Lower bounds from spin-reflection positivity for a 12-site piece of the triangular lattice in the attractive Hubbard model

The sites, with one orbital each, lie on a triangular grid:

   1
 2   3   4       5
   6       7   8   9
    10  11  12

The 17 nearest-neighbour bonds are 1–2–3–4, 7–8–9, 10–11–12, 1–3, 2–6, 3–6, 4–7, 5–8, 5–9, 6–10, 7–11, 7–12 and 8–12. The Hamiltonian is H = −t Σ hᵢⱼ + U Σ nᵢ↑nᵢ↓, where hᵢⱼ = Σσ (c†ᵢσ cⱼσ + h.c.) hops along a bond. Here t = 1 and U = −8, so energies are in units of t.

E(N) is the lowest energy of this finite lattice model with N electrons. We certify E(14) and its even neighbours.

Bounds are rounded outwards (lower ones down, upper ones up), unless marked ≈. Differences and percentages come from the printed numbers, and errors marked < are rounded up.

Every multiplet of 14 electrons has a state with seven of each spin. Its amplitudes form a 792×792 matrix W, indexed by the up and down occupations a and b. H acts as L(W) = TW + WT + D∘W, where T is the one-body operator for seven spinless fermions, ∘ multiplies entries and D(a, b) = −8a·b. So D is minus a Gram matrix.

Replacing a Hermitian W by |W| can't raise that term and changes no other, so some lowest state has W₀ ⪰ 0 (Lieb). If W ≻ 0 and L(W) ⪰ eW, then E(14) tr(W₀W) = tr(W₀L(W)) ≥ e tr(W₀W). This matrix form of Barta's bound needs only 792×792 factorizations for 627,264 amplitudes. The one-electron levels are −3.047, −2.681, −1.661, −1.048, −0.359, 0.258, 1 (three times), 1.570, 1.722 and 2.247. W = 1 has L(W) = 2T − 56, so the lowest seven give e ≈ 2×(−7.538) − 56 = −71.076. The best determinant found gives −59.26277 and a converged Lanczos vector −60.68166. Errors below are measured from the latter, as shares of the correlation energy between the two, 1.41889.

The matrix exp(−βT) is a number-projected BCS state, and multiplying its entries by exp(−gD), a Gutzwiller factor, keeps it positive. With tr W² = 1 and δ = 10⁻⁷ added to the diagonal, the largest e and the Rayleigh quotient bracket E(14) (a dash is below −200):

β | g = 0 | g = 0.05 | g = 0.1 | g = 0.2 | g = 0.3
0.1 | [−66.0, −58.7] | [−67.5, −58.0] | [−68.6, −57.4] | [−69.9, −56.6] | [−70.6, −56.3]
0.2 | [−62.5, −59.97] | [−64.7, −59.3] | [−66.4, −58.5] | [−68.8, −57.2] | [−70.0, −56.6]
0.3 | [−77, −59.98] | [−62.5, −60.03] | [−64.6, −59.3] | [−67.8, −57.8] | [−69.5, −56.8]
0.5 | [−142, −58.3] | [−70.3, −60.14] | [−62.2, −60.19] | [−66.1, −58.6] | [−68.6, −57.3]
1 | [–, −54.4] | [−96, −58.4] | [−67.0, −60.20] | [−64.1, −59.5] | [−67.3, −57.9]
2 | [–, −51.6] | [−114, −56.4] | [−77, −59.2] | [−68.3, −59.74] | [−67.8, −58.2]

The best lower bound here, at β = 0.5 and g = 0.1, errs by 107%, and the best upper bound, at β = 1 and g = 0.1, by 34%. Lanczos vectors grown from W = 1 needn't be positive, so δ is tuned for their lower bounds.

steps | least eigenvalue of W | δ | E(14) ≥ | error | E(14) ≤ | error
4 | −0.006 | 0.03 | −63.21 | 178% | −60.140 | 38%
8 | −0.01 | 0.03 | −63.73 | 215% | −60.507 | 12%
12 | −0.008 | 0.03 | −65.88 | 366% | −60.619 | 4.4%
16 | −0.003 | 0.01 | −65.94 | 371% | −60.659 | 1.6%
24 | −0.001 | 0.003 | −63.85 | 223% | −60.6795 | 0.15%
32 | −4×10⁻⁴ | 0.001 | −61.85 | 82% | −60.68150 | 0.011%
48 | 4×10⁻⁵ | 10⁻⁴ | −60.94 | 18% | −60.68166 | <0.0008%

After 169 Lanczos steps, W's eigenvalues begin 0.348, 0.327, 0.214, 0.202 and 0.178. With δ = 10⁻⁹ it proves −60.68168 ≤ E(14) ≤ −60.68166, in 8.7 s. Other sectors go the same way.

N | size of W | free electrons | E(N) ≥ | E(N) ≤ | E(N) − E(N − 2)
8 | 495 | −16.874 | −37.0325 | −37.0324 | –
10 | 792 | −17.592 | −45.2324 | −45.2323 | [−8.2000, −8.1998]
12 | 924 | −17.076 | −53.1037 | −53.1036 | [−7.8714, −7.8712]
14 | 792 | −15.076 | −60.6817 | −60.6816 | [−7.5781, −7.5779]
16 | 495 | −13.076 | −68.0898 | −68.0897 | [−7.4082, −7.4080]
18 | 220 | −11.076 | −75.3129 | −75.3128 | [−7.2232, −7.2230]

So at N = 14 the next pair costs 0.1697 to 0.1701 more than the last, against 0.000 for free electrons.